Seven quantum particles joined as a network of 8 bonds: bounds from springs

Seven distinguishable particles of mass 1 move in the two-dimensional continuum at zero total momentum. They are bonded along 12, 16, 17, 23, 26, 34, 45, 56, and H = Σpᵢ²/2mᵢ + Σ_bonds v(r), with ħ = 1. Bound the ground-state energy E for v = −1/r and v = r.

Bounds are rounded outwards (lower ones down, upper ones up), and the constants in their formulas in the safe direction. Percentages come from the printed numbers.

If the kinetic energy is at least Σap², with each p conjugate to its bond, then E is at least the sum of the lowest levels e(a) of ap² + v. The naive split divides each particle's 1/2m equally among its bonds. Any springs kr²/2 on the bonds give a split that wastes nothing: if their ground state has ⟨r²⟩ = D on a bond, then a = kD²/2 and p = Σₗ⟨rₗ·r⟩pₗ/⟨r²⟩ (optimized Hall–Post). In the tables D, a and e are rounded down in turn, and sums count each bond of a row. For k = 1 the normal modes' z = ω² solve (z² − 4z + 2)(z² − 6z + 7)² = 0, and are 0.586, 1.59, 1.59, 3.41, 4.41, 4.41, so Σω = ΣD ≈ 9.334.
bonds | naive a | D | a
12, 16 | 1/6 + 1/6 = 1/3 | 1.072909 | 0.575566
17 | 1/6 + 1/2 = 2/3 | 1.325671 | 0.878701
23, 56 | 1/6 + 1/4 = 5/12 | 1.185389 | 0.702573
26 | 1/6 + 1/6 = 1/3 | 1.045107 | 0.546124
34, 45 | 1/4 + 1/4 = 1/2 | 1.223157 | 0.748056

For v = −1/r, scaling gives e(a) = −1/a. The best springs obey k ∝ 1/D^(3/2), solved by iteration (0.05 s) and rounded.
bond | naive e | e at k = 1 | tuned k | D | a | e
12 (×2) | −3.0000 | −1.7375 | 0.95 | 1.1256 | 0.6018 | −1.6617
17 | −1.5000 | −1.1381 | 0.37 | 2.1089 | 0.8227 | −1.2156
23 (×2) | −2.4000 | −1.4234 | 0.64 | 1.4663 | 0.6880 | −1.4535
26 | −3.0000 | −1.8311 | 1 | 1.0879 | 0.5917 | −1.6901
34 (×2) | −2.0000 | −1.3368 | 0.55 | 1.6220 | 0.7234 | −1.3824
Summing over bonds gives E ≥ −19.3000 (naive), −11.9646 (k = 1) and −11.9009 (tuned k). Parabolas α + 0.602 kr²/2 that touch v lie above it, so envelope theory gives Σα + Σω ≤ −8.9243 + 7.6682 × √0.602, and E ≤ −2.9746. A Gaussian with variances sD has ⟨H⟩ ≤ 1.9171/s − 8.4653/√s, so E ≤ −9.3450 at s = 0.205. Write it as exp(−ρ²/4s). Any function of this hyperradius ρ sees at most −0.63904∇² − 27.446/ρ in 12 dimensions, the operator that reproduces those terms, so E ≤ −9.7419.
Thus −11.9009 ≤ E ≤ −9.7419. Relative to the best upper bound, the three splits fall short by 98%, 23% and 22%, and the envelope misses by 69%. Tuning the springs closes 3% of the gap left at k = 1.

For v = r, scaling gives e(a) ≥ 1.73721 a^(1/3). The best springs obey k ∝ 1/√D, solved by iteration (0.06 s) and rounded.
bond | naive e | e at k = 1 | tuned k | D | a | e
12 (×2) | 1.204 | 1.44505 | 0.99 | 1.082545 | 0.580092 | 1.44883
17 | 1.517 | 1.66392 | 0.86 | 1.422981 | 0.870696 | 1.65885
23 (×2) | 1.297 | 1.54436 | 0.93 | 1.226744 | 0.699778 | 1.54231
26 | 1.204 | 1.41998 | 1 | 1.053076 | 0.554484 | 1.42719
34 (×2) | 1.378 | 1.57699 | 0.91 | 1.279050 | 0.744365 | 1.57439
Summing over bonds gives E ≥ 10.479 (naive), 12.21670 (k = 1) and 12.21710 (tuned k). Parabolas α + 0.963 kr²/2 that touch v lie above it, so envelope theory gives Σα + Σω ≤ 4.430 + 9.030 × √0.963, and E ≤ 13.292. A Gaussian with variances sD has ⟨H⟩ ≤ 2.2575/s + 11.001 √s, so E ≤ 12.264 at s = 0.552. Functions of its hyperradius see at most −0.75250∇² + 3.2425 ρ in 12 dimensions, so E ≤ 12.252.
Thus 12.21710 ≤ E ≤ 12.252. Relative to the best upper bound, the three splits fall short by 14%, 0.29% and 0.28%, and the envelope misses by 8.5%. Tuning the springs closes 1% of the gap left at k = 1.